A renormalized lower bound for the spin-1 XYZ chain

Each site n ∈ ℤ has a spin Sₙ of length 1 (ħ = 1), and

H = Σₙ [SˣₙSˣₙ₊₁ + 0.25 SʸₙSʸₙ₊₁ + 0.2 SᶻₙSᶻₙ₊₁].

Bound the ground-state energy per site, e, by consistent marginals that a matrix-product tensor compresses.

Bounds are rounded outwards (lower ones down, upper ones up). Gaps come from the printed numbers.

Turning every second spin by π about y makes the summand −SˣₙSˣₙ₊₁ + 0.25 SʸₙSʸₙ₊₁ − 0.2 SᶻₙSᶻₙ₊₁, and all below is in that frame. Take the matrix-product state with A(+) = [[−5, −2], [−2, 0]], A(0) = [[7, 0], [0, −1]] and A(−) = [[−5, 2], [2, 0]]. On the entries 11, 12, 22 of a symmetric M, its transfer map M → ΣAMAᵀ is [[99, 0, 8], [0, 1, 0], [8, 0, 1]], with leading eigenvalue 50 + √2465 ≈ 99.65. Contracting with the fixed point [[0.925, 0], [0, 0.075]] (shown rounded) on both sides gives ⟨SˣₙSˣₙ₊₁⟩ = 0.9805, ⟨SʸₙSʸₙ₊₁⟩ = −0.0803 and ⟨SᶻₙSᶻₙ₊₁⟩ = 0.0800, so e ≤ −1.0165. Bond dimension χ = 16 gives e ≤ −1.016992. The best product state found has −1.000000, which puts the correlation energy at about 0.016992. Gaps to −1.016992, in brackets below, are fractions of that.

Minimizing the energy over density matrices of a window whose left and right marginals agree gives e ≥ −1.093 on 2 sites (447%), −1.0200 on 3 (18%), −1.01780 on 4 (4.8%) and −1.017079 on 5 (0.51%), the last in 2 s.

Beyond four sites, keep only ω = (1⊗W⊗1)ρ(1⊗W⊗1)ᵀ, of side 9χ², where W sends the inner spins to the product of their matrices: ++ → [[29, 10], [10, 4]], +0 → [[−35, 2], [−14, 0]], +− → [[21, −10], [10, −4]], 0+ → [[−35, −14], [2, 0]], 00 → [[49, 0], [0, 1]], 0− → [[−35, 14], [−2, 0]], −+ → [[21, 10], [−10, −4]], −0 → [[−35, −2], [14, 0]], −− → [[29, −10], [−10, 4]], and so on. If R and L multiply in one more spin's matrix on the right and on the left, the next length's ω′ ⪰ 0 has tr_right ω′ = (1⊗R)ω(1⊗R)ᵀ and tr_left ω′ = (L⊗1)ω(L⊗1)ᵀ. The state is also averaged over the rotation by π about z and the rotation by π about x, which the four-site ρ must respect. The true state meets all these conditions whatever the tensor, so each entry below is a lower bound on e. A column ends when it stalls, closes the gap or grows costly.

sites | side of ρ | the tensor above | a χ = 3 tensor with energy −1.016984
6 | 729 | −1.017030 (0.22%), 0.4 s | −1.017021 (0.17%), 3 s
8 | 6561 | −1.017022 (0.18%), 0.5 s | −1.017010 (0.11%), 5 s
12 | 3¹² | −1.017022 (0.18%), 1 s | −1.017010 (0.11%), 12 s

Compression leaves a gap of 0.000018 at best in this table, 4.8 times smaller than the 0.000087 of five full sites. A random χ = 2 tensor gives −1.017045 (0.31%) on 12 sites. Altogether −1.017010 ≤ e ≤ −1.016992. The lower bound comes from the table's entry for 12 sites and χ = 3, and the upper from the state with χ = 16, by separate certificates that are not printed.

uncertified mean, in the turned frame | optimum on 12 sites, χ = 3 | a trial state of large χ
SˣₙSˣₙ₊₁ | 0.9827 | 0.9828
SʸₙSʸₙ₊₁ | −0.0765 | −0.0763
SᶻₙSᶻₙ₊₁ | 0.0760 | 0.0757